# Bounds from the two-particle reduced Hamiltonian: 4 electrons in 4 orbitals of the ethylenechloronium ion with its C1–Cl bond stretched to 2.40 Å

The ethylenechloronium ion (C₂H₄Cl⁺, SMILES C1C[Cl+]1, with its heavy atoms numbered from the left), with its C1–Cl bond stretched from 1.80 to 2.40 Å. Its heavy atoms lie in the xy plane. Bond lengths in Å: C2–Cl 1.90. We keep 4 electrons in 4 localized RHF/6-31G orbitals, and freeze the other 28. Filled in the mean field: 1 = σ(C2–Cl), 2 = pz(Cl). Empty: 3 = p(C1), 4 = σ*(C2–Cl).

H = Σ h_pq E_pq + ½ Σ (pq|rs) (E_pq E_rs − δ_qr E_ps), where E_pq = a†_p↑ a_q↑ + a†_p↓ a_q↓. It is defined by these rounded integrals, in units of 10 millihartree, with h_pq = h_qp and (pq|rs) = (qp|rs) = (rs|pq). Any others are zero.
h11 = −221, h22 = −201, h33 = −128, h44 = −159, h13 = −16, h14 = 17, h34 = 12
(11|11) = 51, (11|22) = 40, (11|33) = 33, (11|44) = 48, (22|22) = 54, (22|33) = 25, (22|44) = 38, (33|33) = 55, (33|44) = 30, (44|44) = 50
(12|12) = 2, (13|13) = 4, (14|14) = 13, (24|24) = 2, (34|34) = 1
(11|13) = 5, (11|14) = 1, (22|13) = 6, (22|14) = −10, (22|34) = −3, (33|13) = −7, (33|14) = 2, (33|34) = 2, (44|13) = 6, (44|14) = 5, (44|34) = 1
(12|23) = 1, (12|24) = −2, (13|14) = −1, (13|34) = −1, (14|34) = 4

Proved bounds are rounded outwards, and the gaps between them come from the printed numbers. Means, estimates and other approximate numbers below are rounded one at a time, so a list of them can miss its exact total in the last digit, and one that shows as zero may just be small. The bounds and gains that are used to compare choices come from unrounded coefficients, so a proof with rounded ones can differ from them. Choices that are combined are tuned again together, so their gains do not simply add.

The aim is to bound the lowest energy E of 4 electrons from below, with a proof that diagonalizes only a two-particle matrix.

## A trial state

H is small enough to diagonalize numerically, so we use the ground state and its energy to choose a short trial state, allowing up to nine configurations and 36 determinants in all. For an upper bound, mix these configurations, where |2200⟩ means a†_1↑ a†_1↓ a†_2↑ a†_2↓ acting on the vacuum, and so on:
φ1 = |2200⟩
φ2 = |0202⟩
φ3 = |0220⟩
The determinant |2200⟩ has the energy −2·221 − 2·201 + 51 + 54 + 4·40 − 2·2 = −583. By the Slater–Condon rules, the lower triangle of ⟨φi|H + 583|φj⟩ is
φ1: 0
φ2: 13, 115
φ3: 4, 1, 134
Take ψ = 50 φ1 − 6 φ2 − φ3. Then ⟨ψ|H + 583|ψ⟩ = −3914 and ⟨ψ|ψ⟩ = 2537, so E ≤ −583 − 3914/2537 ≤ −584.54.

## Putting every pair in the lowest pair state

Each of N particles belongs to N − 1 pairs, so H is the sum over all pairs of M/(N − 1), where M = h(1) + h(2) + (N − 1) v(1, 2) is Coleman's reduced Hamiltonian for two particles, and v is the repulsion. If M's lowest eigenvalue is m, then M − m is a sum of projectors on pair states, each of which contributes the square of an operator that removes a pair. There are N(N − 1)/2 pairs, so E ≥ N m/2.

Write s12 for the singlet pair state of orbitals 1 and 2, t12 for their triplets, and so on. The diagonal of M is 2 h_pp + (N − 1)(pp|pp) for s_pp, and h_pp + h_qq + (N − 1)((pp|qq) ± (pq|pq)) for s_pq and t_pq. All eigenvalues below include the off-diagonal elements too, and were bounded in exact arithmetic.

With N = 4 electrons, the diagonal is
s11 −289, s12 −296, s13 −238, s14 −197, s22 −240, s23 −254, s24 −240, s33 −91, s34 −194, s44 −168
t12 −308, t13 −262, t14 −275, t23 −254, t24 −252, t34 −200
Its lowest singlet and triplet eigenvalues are at least −305.48 and −308.87, so E ≥ −2·308.87 = −617.74.

The same can be done with the 4 holes. The completely filled state has the energy −396. Holes repel each other as electrons do, and their one-particle matrix is minus the Fock matrix of that state, h′_pq = −h_pq − Σ_r (2 (pq|rr) − (pr|rq)):
h′11 = −53, h′22 = −55, h′33 = −98, h′44 = −107, h′13 = −1, h′14 = −10, h′34 = −10

With N = 4 holes, the diagonal is
s11 47, s12 18, s13 −40, s14 23, s22 52, s23 −78, s24 −42, s33 −31, s34 −112, s44 −64
t12 6, t13 −64, t14 −55, t23 −78, t24 −54, t34 −118
Its lowest singlet and triplet eigenvalues are at least −120.77 and −118.44, so E ≥ −396 − 2·120.77 = −637.54.

Electrons do better, so go on with electrons. The bound is still about 33.2 below the upper bound.

## Limits on how the pairs can be distributed

From now on let s12 and t12 also stand for the mean numbers of electron pairs in those states, and n1 for the mean number of electrons in orbital 1. Counting pairs gives 3 n1 = 2 s11 + Σ_q (s1q + t1q), over q ≠ 1. The bound lets all 6 pairs sit in one state, which fermions can't do. None of these quantities can be negative:
- 3 − Σ s, summed over all singlet states, which is half the excess of the total spin squared over its least value.
- 1 − n_p + s_pp, 2 − n_p − n_q + 2 s_pq and 6 − 3 n_p − 3 n_q + 2 t_pq, from squaring the operators that add a pair of electrons (the Q condition).
- n_p − 2 s_pp, n_p + s_pq − t_pq and 3 n_p − 3 s_pq − t_pq, from squaring the operators that flip a spin in p, or move a particle from p to q without or with a spin matrix (the G condition).
Subtracting any positive multiples of them from H only lowers it, and changes only the diagonal of M and a constant. Subtracting x s_pq or x t_pq lowers that element by 3x, and subtracting x n_p lowers each element by x for each of its particles in p.

Optimizing all 45 quantities together shows that they could raise the bound to about −597.28 (computed, not proved), and we look for a short proof that comes close to that. We add a few quantities at a time, and stop when the rest would close little of the gap to the upper bound.

## Round 1

The bound so far would be reached by about these numbers of pairs, after sharing out any under 0.1 among the rest:
t12 = 6
They imply n ≈ (2.00, 2.00, 0.00, 0.00), against (1.97, 2.00, 0.00, 0.03) in ψ. By itself a quantity can help only if it is negative for these numbers, and it can be used most heavily if it is nearly zero in ψ. Each table has a selection of the quantities not yet subtracted. Of those that are clearly negative, it has up to seven that are most negative compared with their effect on M, and any with Σ s. Of those that are clearly positive, it has the one that is smallest in ψ. The last column is what each quantity would add alone, with the best multiples (computed, not proved).

| quantity | for these numbers | in ψ | gain |
| --- | --- | --- | --- |
| 3 − Σ s | 3.00 | 0.00 | 0.0 |
| 1 − n1 + s11 | −1.00 | 0.01 | 1.8 |
| 1 − n2 + s22 | −1.00 | 0.00 | 3.4 |
| 2 − n1 − n2 + 2 s12 | −2.00 | 0.00 | 2.3 |
| n1 + s12 − t12 | −4.00 | 0.00 | 3.5 |
| n2 + s12 − t12 | −4.00 | 0.03 | 4.4 |

Optimizing these together, and leaving out those that add little, leads us to subtract
6.8(3 − Σ s) + 14.3(1 − n2 + s22) + 4.7(n2 + s12 − t12)

This leaves the constant 34.7 to pay, and the diagonal of M becomes
s11 −268.6, s12 −280.1, s13 −217.6, s14 −176.6, s22 −243.3, s23 −224, s24 −210, s33 −70.6, s34 −173.6, s44 −147.6
t12 −284.3, t13 −262, t14 −275, t23 −244.4, t24 −242.4, t34 −200
Its lowest singlet and triplet eigenvalues are at least −285.43 and −285.45, so E ≥ −2·285.45 − 34.7 = −605.6.

## Round 2

The bound so far would be reached by about these numbers of pairs, after sharing out any under 0.1 among the rest:
s11 = 1.87, s12 = 1, t12 = 2.11, t13 = 0.38, t14 = 0.64
They imply n ≈ (2.62, 1.04, 0.13, 0.21).

| quantity | for these numbers | in ψ | gain |
| --- | --- | --- | --- |
| n1 − 2 s11 | −1.12 | 0.00 | 4.4 |
| n2 − 2 s22 | 1.04 | 0.00 | 0.0 |
| 6 − 3 n1 − 3 n2 + 2 t12 | −0.76 | 0.00 | 3.9 |
| 3 n2 − 3 s12 − t12 | −2.00 | 0.09 | 5.9 |
| 2 − n1 − n3 + 2 s13 | −0.75 | 0.03 | 3.8 |
| 6 − 3 n1 − 3 n3 + 2 t13 | −1.49 | 0.09 | 4.6 |
| 2 − n1 − n4 + 2 s14 | −0.84 | 0.00 | 4.0 |
| 6 − 3 n1 − 3 n4 + 2 t14 | −1.23 | 0.00 | 4.5 |

Optimizing these together with the ones subtracted earlier, and leaving out those that add little, leads us to subtract, in all,
5.9(1 − n2 + s22) + 3.8(n2 + s12 − t12) + 3.2(3 n2 − 3 s12 − t12) + 4.6(6 − 3 n1 − 3 n4 + 2 t14)

This leaves the constant 33.5 to pay, and the diagonal of M becomes
s11 −261.4, s12 −272.3, s13 −224.2, s14 −169.4, s22 −272.7, s23 −261.5, s24 −233.7, s33 −91, s34 −180.2, s44 −140.4
t12 −280.7, t13 −248.2, t14 −275, t23 −261.5, t24 −245.7, t34 −186.2
Its lowest singlet and triplet eigenvalues are at least −282.05 and −282.06, so E ≥ −2·282.06 − 33.5 = −597.62.

## Where the slack is

As we saw, all the quantities together give about −597.28. They only change the diagonal of M. The full D, Q and G conditions, whose squares also mix different orbitals, would give about −584.68 with the same limit on the spin (both computed, not proved).

The lower bound is at most 13.08 below the upper bound. Evaluating each nonnegative part in ψ shows where that slack lies.

| part | slack |
| --- | --- |
| 5.9(1 − n2 + s22) | 0.00 |
| 3.8(n2 + s12 − t12) | 0.11 |
| 3.2(3 n2 − 3 s12 − t12) | 0.28 |
| 4.6(6 − 3 n1 − 3 n4 + 2 t14) | 0.01 |
| the pairs above the lowest eigenvalue of M | 12.68 |

## Result

So −597.62 ≤ E ≤ −584.54 is proved for this Hamiltonian. The window is 13.08 wide (about 131 millihartree). Diagonalizing in floating point gives E ≈ −584.68, which isn't part of the proof.

# The same method for 4 electrons in 4 orbitals of FeOF₃⁺ with its Fe–O bond stretched to 3.05 Å

FeOF₃⁺, tetrahedral at the metal, with its Fe–O bond stretched from 1.59 to 3.05 Å. Bond lengths in Å: Fe–F3, Fe–F5 1.74. We keep 4 electrons in 4 localized ROHF/def2-SVP orbitals of the triplet, and freeze the other 56. Filled in the mean field: 1 = σ(Fe–F5). Half filled: 2 = d(Fe), 3 = d′(Fe). Empty: 4 = σ*(F3–Fe–F5).

H = Σ h_pq E_pq + ½ Σ (pq|rs) (E_pq E_rs − δ_qr E_ps), where E_pq = a†_p↑ a_q↑ + a†_p↓ a_q↓. It is defined by these rounded integrals, in units of 10 millihartree, with h_pq = h_qp and (pq|rs) = (qp|rs) = (rs|pq). Any others are zero.
h11 = −271, h22 = −302, h33 = −297, h44 = −254, h12 = −2, h13 = −4, h14 = −23, h23 = 2, h24 = −2, h34 = −1
(11|11) = 72, (11|22) = 46, (11|33) = 45, (11|44) = 48, (22|22) = 95, (22|33) = 88, (22|44) = 68, (33|33) = 94, (33|44) = 66, (44|44) = 60
(12|12) = 1, (13|13) = 1, (14|14) = 14, (23|23) = 3, (24|24) = 2, (34|34) = 2
(11|14) = −11, (11|23) = −1, (11|24) = 1, (11|34) = 1, (22|12) = 1, (22|13) = 2, (22|14) = 18, (33|12) = 1, (33|13) = 2, (33|14) = 17, (44|13) = 1, (44|14) = 9, (44|23) = −1
(12|24) = 1, (13|14) = 1, (13|34) = 1

The aim is to bound the lowest energy E of 4 electrons from below, with a proof that diagonalizes only a two-particle matrix.

## A trial state

H is small enough to diagonalize numerically, so we use the ground state and its energy to choose a short trial state, allowing up to nine configurations and 36 determinants in all. For an upper bound, mix these configurations, where |2↑↑0⟩ means a†_1↑ a†_1↓ a†_2↑ a†_3↑ acting on the vacuum, and so on:
φ1 = |2↑↑0⟩
φ2 = |0↑↑2⟩
φ3 = |↑↑↓↑⟩ + |↑↓↑↑⟩ − 2|↓↑↑↑⟩
The determinant |2↑↑0⟩ has the energy −2·271 − 302 − 297 + 72 + 2·46 + 2·45 + 88 − 1 − 1 − 3 = −804. By the Slater–Condon rules, the lower triangle of ⟨φi|H + 804|φj⟩ is
φ1: 0
φ2: 14, 106
φ3: −4, 44, 186
Take ψ = 20 φ1 − 3 φ2 + φ3. Then ⟨ψ|H + 804|ψ⟩ = −964 and ⟨ψ|ψ⟩ = 415, so E ≤ −804 − 964/415 ≤ −806.32.

## Putting every pair in the lowest pair state

All eigenvalues below include the off-diagonal elements too, and were bounded in exact arithmetic.

With N = 4 electrons, the diagonal is
s11 −326, s12 −432, s13 −430, s14 −339, s22 −319, s23 −326, s24 −346, s33 −312, s34 −347, s44 −328
t12 −438, t13 −436, t14 −423, t23 −344, t24 −358, t34 −359
Its lowest singlet and triplet eigenvalues are at least −444.45 and −447.13, so E ≥ −2·447.13 = −894.26.

The same can be done with the 4 holes. The completely filled state has the energy −529. Holes repel each other as electrons do, and their one-particle matrix is minus the Fock matrix of that state, h′_pq = −h_pq − Σ_r (2 (pq|rr) − (pr|rq)):
h′11 = −63, h′22 = −191, h′33 = −189, h′44 = −152, h′12 = −1, h′13 = −4, h′14 = −43, h′23 = 2

With N = 4 holes, the diagonal is
s11 90, s12 −113, s13 −114, s14 −29, s22 −97, s23 −107, s24 −133, s33 −96, s34 −137, s44 −124
t12 −119, t13 −120, t14 −113, t23 −125, t24 −145, t34 −149
Its lowest singlet and triplet eigenvalues are at least −142.29 and −150.21, so E ≥ −529 − 2·150.21 = −829.42.

Holes do better, so go on with holes. The bound is still about 23.1 below the upper bound.

## Limits on how the pairs can be distributed

From now on let s12 and t12 also stand for the mean numbers of hole pairs in those states, and n1 for the mean number of holes in orbital 1. Counting pairs gives 3 n1 = 2 s11 + Σ_q (s1q + t1q), over q ≠ 1. None of these quantities can be negative:
- 3 − Σ s, summed over all singlet states, which is half the excess of the total spin squared over its least value.
- 1 − n_p + s_pp, 2 − n_p − n_q + 2 s_pq and 6 − 3 n_p − 3 n_q + 2 t_pq, from squaring the operators that add a pair of holes (the D condition).
- n_p − 2 s_pp, n_p + s_pq − t_pq and 3 n_p − 3 s_pq − t_pq, from squaring the operators that flip a spin in p, or move a particle from p to q without or with a spin matrix (the G condition).
Subtracting x s_pq or x t_pq lowers that element by 3x, and subtracting x n_p lowers each element by x for each of its particles in p.

Optimizing all 45 quantities together shows that they could raise the bound to about −814.95 (computed, not proved), and we look for a short proof that comes close to that.

## Round 1

The bound so far would be reached by about these numbers of pairs, after sharing out any under 0.1 among the rest:
t13 = 0.15, t24 = 0.58, t34 = 5.27
They imply n ≈ (0.05, 0.19, 1.81, 1.95), against (0.06, 1.00, 1.00, 1.94) in ψ. The last column is what each quantity would add alone, with the best multiples (computed, not proved).

| quantity | for these numbers | in ψ | gain |
| --- | --- | --- | --- |
| 1 − n2 + s22 | 0.81 | 0.00 | 0.0 |
| 1 − n3 + s33 | −0.81 | 0.00 | 1.3 |
| 1 − n4 + s44 | −0.95 | 0.02 | 7.9 |
| 2 − n2 − n4 + 2 s24 | −0.14 | 0.02 | 0.1 |
| n2 + s24 − t24 | −0.39 | 0.02 | 0.4 |
| 2 − n3 − n4 + 2 s34 | −1.76 | 0.02 | 2.5 |
| n3 + s34 − t34 | −3.46 | 0.02 | 4.4 |
| n4 + s34 − t34 | −3.32 | 0.97 | 2.3 |

Optimizing these together, and leaving out those that add little, leads us to subtract
7.1(1 − n4 + s44) + (n2 + s24 − t24) + 1.2(n3 + s34 − t34)

This leaves the constant 7.1 to pay, and the diagonal of M becomes
s11 90, s12 −114, s13 −115.2, s14 −21.9, s22 −99, s23 −109.2, s24 −129.9, s33 −98.4, s34 −134.7, s44 −131.1
t12 −120, t13 −121.2, t14 −105.9, t23 −127.2, t24 −135.9, t34 −139.5
Its lowest singlet and triplet eigenvalues are at least −141.28 and −141.28, so E ≥ −529 − 2·141.28 − 7.1 = −818.66.

## Round 2

The bound so far would be reached by about these numbers of pairs, after sharing out any under 0.1 among the rest:
s13 = 0.27, s24 = 0.19, s34 = 1.15, s44 = 1.23, t13 = 0.17, t24 = 0.46, t34 = 2.53
They imply n ≈ (0.15, 0.22, 1.37, 2.26).

| quantity | for these numbers | in ψ | gain |
| --- | --- | --- | --- |
| 1 − n2 + s22 | 0.78 | 0.00 | 0.0 |
| 1 − n3 + s33 | −0.37 | 0.00 | 0.3 |
| 3 n1 − 3 s13 − t13 | −0.54 | 0.07 | 0.1 |
| 2 − n1 − n4 + 2 s14 | −0.41 | 0.01 | 3.0 |
| 6 − 3 n1 − 3 n4 + 2 t14 | −1.23 | 0.02 | 3.5 |
| 6 − 3 n2 − 3 n4 + 2 t24 | −0.52 | 0.09 | 0.3 |
| 3 n2 − 3 s24 − t24 | −0.38 | 0.09 | 0.1 |
| 3 n3 − 3 s34 − t34 | −1.86 | 0.09 | 2.3 |

Optimizing these together with the ones subtracted earlier, and leaving out those that add little, leads us to subtract, in all,
0.8(1 − n3 + s33) + 11.7(1 − n4 + s44) + 3.1(6 − 3 n1 − 3 n4 + 2 t14) + 1.1(n2 + s24 − t24) + (n3 + s34 − t34)

This leaves the constant 31.1 to pay, and the diagonal of M becomes
s11 108.6, s12 −104.8, s13 −104.9, s14 1.3, s22 −99.2, s23 −108.3, s24 −116.4, s33 −98.8, s34 −119.2, s44 −117.1
t12 −110.8, t13 −110.9, t14 −101.3, t23 −126.3, t24 −121.8, t34 −125.2
Its lowest singlet and triplet eigenvalues are at least −127.47 and −127.46, so E ≥ −529 − 2·127.47 − 31.1 = −815.04.

## Where the slack is

As we saw, all the quantities together give about −814.95. They only change the diagonal of M. The full D, Q and G conditions, whose squares also mix different orbitals, would give about −806.51 with the same limit on the spin (both computed, not proved).

The lower bound is at most 8.72 below the upper bound.

| part | slack |
| --- | --- |
| 0.8(1 − n3 + s33) | 0.00 |
| 11.7(1 − n4 + s44) | 0.25 |
| 3.1(6 − 3 n1 − 3 n4 + 2 t14) | 0.06 |
| 1.1(n2 + s24 − t24) | 0.03 |
| (n3 + s34 − t34) | 0.02 |
| the pairs above the lowest eigenvalue of M | 8.35 |
| rounding of the total and of the rows above | 0.01 |

## Result

So −815.04 ≤ E ≤ −806.32 is proved for this Hamiltonian. The window is 8.72 wide (about 87 millihartree). Diagonalizing in floating point gives E ≈ −806.36, which isn't part of the proof.

# The same method for one C–C σ bond and one C–H σ bond of the pentadienyl cation with its C3–C4 bond stretched to 2.95 Å

The pentadienyl cation (C₅H₇⁺, SMILES C=C[CH+]C=C, with its heavy atoms numbered from the left), with its C3–C4 bond stretched from 1.40 to 2.95 Å. Bond lengths in Å: C3–H9 1.09. We keep 4 electrons in 4 localized RHF/6-31G orbitals, and freeze the other 32. Filled in the mean field: 1 = σ(C3–H9), 2 = σ(C3–C4). Empty: 3 = σ*(C3–C4), 4 = σ*(C3–H9).

H = Σ h_pq E_pq + ½ Σ (pq|rs) (E_pq E_rs − δ_qr E_ps), where E_pq = a†_p↑ a_q↑ + a†_p↓ a_q↓. It is defined by these rounded integrals, in units of 10 millihartree, with h_pq = h_qp and (pq|rs) = (qp|rs) = (rs|pq). Any others are zero.
h11 = −233, h22 = −188, h33 = −112, h44 = −143, h12 = −18, h13 = 5, h14 = −17, h23 = −29, h24 = −6, h34 = −2
(11|11) = 69, (11|22) = 39, (11|33) = 23, (11|44) = 64, (22|22) = 52, (22|33) = 35, (22|44) = 39, (33|33) = 53, (33|44) = 23, (44|44) = 64
(12|12) = 2, (13|13) = 1, (14|14) = 16, (23|23) = 10, (24|24) = 2, (34|34) = 1
(11|12) = 4, (11|13) = −4, (11|23) = 10, (11|24) = 3, (11|34) = 1, (22|12) = 2, (22|14) = 9, (22|23) = 10, (22|34) = −1, (33|12) = −1, (33|13) = 3, (33|14) = 4, (33|23) = −8, (44|12) = 3, (44|13) = −3, (44|14) = −2, (44|23) = 10, (44|24) = 3
(12|13) = 1, (12|14) = 1, (12|23) = 2, (12|24) = 2, (12|34) = 1, (13|23) = −2, (13|24) = 1, (14|23) = 4, (14|34) = −2, (24|34) = 1

The aim is to bound the lowest energy E of 4 electrons from below, with a proof that diagonalizes only a two-particle matrix.

## A trial state

H is small enough to diagonalize numerically, so we use the ground state and its energy to choose a short trial state, allowing up to nine configurations and 36 determinants in all. For an upper bound, mix these configurations, where |2↑↓0⟩ means a†_1↑ a†_1↓ a†_2↑ a†_3↓ acting on the vacuum, and so on:
φ1 = |2200⟩
φ2 = |0202⟩
φ3 = |2020⟩
φ4 = |↑↑↓↓⟩ − 2|↑↓↑↓⟩ + |↑↓↓↑⟩ + |↓↑↑↓⟩ − 2|↓↑↓↑⟩ + |↓↓↑↑⟩
φ5 = |2↑↓0⟩ − |2↓↑0⟩
φ6 = |↑↓20⟩ − |↓↑20⟩
φ7 = |↑2↓0⟩ − |↓2↑0⟩
The determinant |2200⟩ has the energy −2·233 − 2·188 + 69 + 52 + 4·39 − 2·2 = −569. By the Slater–Condon rules, the lower triangle of ⟨φi|H + 569|φj⟩ is
φ1: 0
φ2: 16, 175
φ3: 10, 0, 91
φ4: 24, 18, 18, 1530
φ5: 0, 0, −36, −36, 76
φ6: 4, 0, −28, 12, 0, 246
φ7: −2, −4, −4, −6, 18, 38, 120
Take ψ = 100 φ1 − 9 φ2 − 14 φ3 − φ4 − 7 φ5 − 4 φ6 + 3 φ7. Then ⟨ψ|H + 569|ψ⟩ = −34571 and ⟨ψ|ψ⟩ = 10437, so E ≤ −569 − 34571/10437 ≤ −572.31.

## Putting every pair in the lowest pair state

All eigenvalues below include the off-diagonal elements too, and were bounded in exact arithmetic.

With N = 4 electrons, the diagonal is
s11 −259, s12 −298, s13 −273, s14 −136, s22 −220, s23 −165, s24 −208, s33 −65, s34 −183, s44 −94
t12 −310, t13 −279, t14 −232, t23 −225, t24 −220, t34 −189
Its lowest singlet and triplet eigenvalues are at least −309.06 and −310.99, so E ≥ −2·310.99 = −621.98.

The same can be done with the 4 holes. The completely filled state has the energy −286. Holes repel each other as electrons do, and their one-particle matrix is minus the Fock matrix of that state, h′_pq = −h_pq − Σ_r (2 (pq|rr) − (pr|rq)):
h′11 = −69, h′22 = −76, h′33 = −91, h′44 = −154, h′12 = 6, h′13 = 2, h′14 = −5, h′23 = −11, h′24 = −2, h′34 = 2

With N = 4 holes, the diagonal is
s11 69, s12 −22, s13 −88, s14 17, s22 4, s23 −32, s24 −107, s33 −23, s34 −173, s44 −116
t12 −34, t13 −94, t14 −79, t23 −92, t24 −119, t34 −179
Its lowest singlet and triplet eigenvalues are at least −181.54 and −183.61, so E ≥ −286 − 2·183.61 = −653.22.

Electrons do better, so go on with electrons. The bound is still about 49.7 below the upper bound.

## Limits on how the pairs can be distributed

From now on let s12 and t12 also stand for the mean numbers of electron pairs in those states, and n1 for the mean number of electrons in orbital 1. Counting pairs gives 3 n1 = 2 s11 + Σ_q (s1q + t1q), over q ≠ 1. None of these quantities can be negative:
- 3 − Σ s, summed over all singlet states, which is half the excess of the total spin squared over its least value.
- 1 − n_p + s_pp, 2 − n_p − n_q + 2 s_pq and 6 − 3 n_p − 3 n_q + 2 t_pq, from squaring the operators that add a pair of electrons (the Q condition).
- n_p − 2 s_pp, n_p + s_pq − t_pq and 3 n_p − 3 s_pq − t_pq, from squaring the operators that flip a spin in p, or move a particle from p to q without or with a spin matrix (the G condition).
Subtracting x s_pq or x t_pq lowers that element by 3x, and subtracting x n_p lowers each element by x for each of its particles in p.

Optimizing all 45 quantities together shows that they could raise the bound to about −594.31 (computed, not proved), and we look for a short proof that comes close to that.

## Round 1

The bound so far would be reached by about these numbers of pairs, after sharing out any under 0.1 among the rest:
t12 = 6
They imply n ≈ (2.00, 2.00, 0.00, 0.00), against (1.98, 1.95, 0.06, 0.02) in ψ. The last column is what each quantity would add alone, with the best multiples (computed, not proved).

| quantity | for these numbers | in ψ | gain |
| --- | --- | --- | --- |
| 3 − Σ s | 3.00 | 0.00 | 0.0 |
| 1 − n1 + s11 | −1.00 | 0.01 | 11.0 |
| 1 − n2 + s22 | −1.00 | 0.02 | 13.6 |
| 2 − n1 − n2 + 2 s12 | −2.00 | 0.01 | 0.7 |
| n1 + s12 − t12 | −4.00 | 0.05 | 1.4 |
| n2 + s12 − t12 | −4.00 | 0.03 | 1.4 |

Optimizing these together, and leaving out those that add little, leads us to subtract
1.7(3 − Σ s) + 7.2(1 − n1 + s11) + 21.9(1 − n2 + s22)

This leaves the constant 34.2 to pay, and the diagonal of M becomes
s11 −261.1, s12 −263.8, s13 −260.7, s14 −123.7, s22 −236.8, s23 −138, s24 −181, s33 −59.9, s34 −177.9, s44 −88.9
t12 −280.9, t13 −271.8, t14 −224.8, t23 −203.1, t24 −198.1, t34 −189
Its lowest singlet and triplet eigenvalues are at least −282.47 and −282.46, so E ≥ −2·282.47 − 34.2 = −599.14.

## Round 2

The bound so far would be reached by about these numbers of pairs, after sharing out any under 0.1 among the rest:
s11 = 1.33, s12 = 0.41, s13 = 0.95, s22 = 0.25, t12 = 2.84, t13 = 0.22
They imply n ≈ (2.36, 1.25, 0.39, 0.00).

| quantity | for these numbers | in ψ | gain |
| --- | --- | --- | --- |
| n1 − 2 s11 | −0.30 | 0.01 | 2.7 |
| 2 − n1 − n2 + 2 s12 | −0.79 | 0.01 | 0.2 |
| 6 − 3 n1 − 3 n2 + 2 t12 | 0.85 | 0.00 | 0.0 |
| n2 + s12 − t12 | −1.18 | 0.03 | 0.5 |
| 6 − 3 n1 − 3 n3 + 2 t13 | −1.81 | 0.05 | 1.0 |
| 3 n3 − 3 s13 − t13 | −1.90 | 0.01 | 1.1 |
| 2 − n1 − n4 + 2 s14 | −0.36 | 0.01 | 2.7 |
| 6 − 3 n1 − 3 n4 + 2 t14 | −1.08 | 0.01 | 4.4 |

Optimizing these together with the ones subtracted earlier, and leaving out those that add little, leads us to subtract, in all,
7.4(3 − Σ s) + 31.9(1 − n1 + s11) + 14(1 − n2 + s22) + 1.4(n2 + s12 − t12) + 7.6(6 − 3 n1 − 3 n4 + 2 t14)

This leaves the constant 113.7 to pay, and the diagonal of M becomes
s11 −223.1, s12 −212.7, s13 −196.1, s14 −36.3, s22 −214.6, s23 −130.2, s24 −150.4, s33 −42.8, s34 −138, s44 −26.2
t12 −238.5, t13 −224.3, t14 −200.1, t23 −212.4, t24 −184.6, t34 −166.2
Its lowest singlet and triplet eigenvalues are at least −240.38 and −240.34, so E ≥ −2·240.38 − 113.7 = −594.46.

## Where the slack is

As we saw, all the quantities together give about −594.31. They only change the diagonal of M. The full D, Q and G conditions, whose squares also mix different orbitals, would give about −572.61 with the same limit on the spin (both computed, not proved).

The lower bound is at most 22.15 below the upper bound.

| part | slack |
| --- | --- |
| 7.4(3 − Σ s) | 0.00 |
| 31.9(1 − n1 + s11) | 0.25 |
| 14(1 − n2 + s22) | 0.26 |
| 1.4(n2 + s12 − t12) | 0.04 |
| 7.6(6 − 3 n1 − 3 n4 + 2 t14) | 0.11 |
| the pairs above the lowest eigenvalue of M | 21.49 |

## Result

So −594.46 ≤ E ≤ −572.31 is proved for this Hamiltonian. The window is 22.15 wide (about 222 millihartree). Diagonalizing in floating point gives E ≈ −572.52, which isn't part of the proof.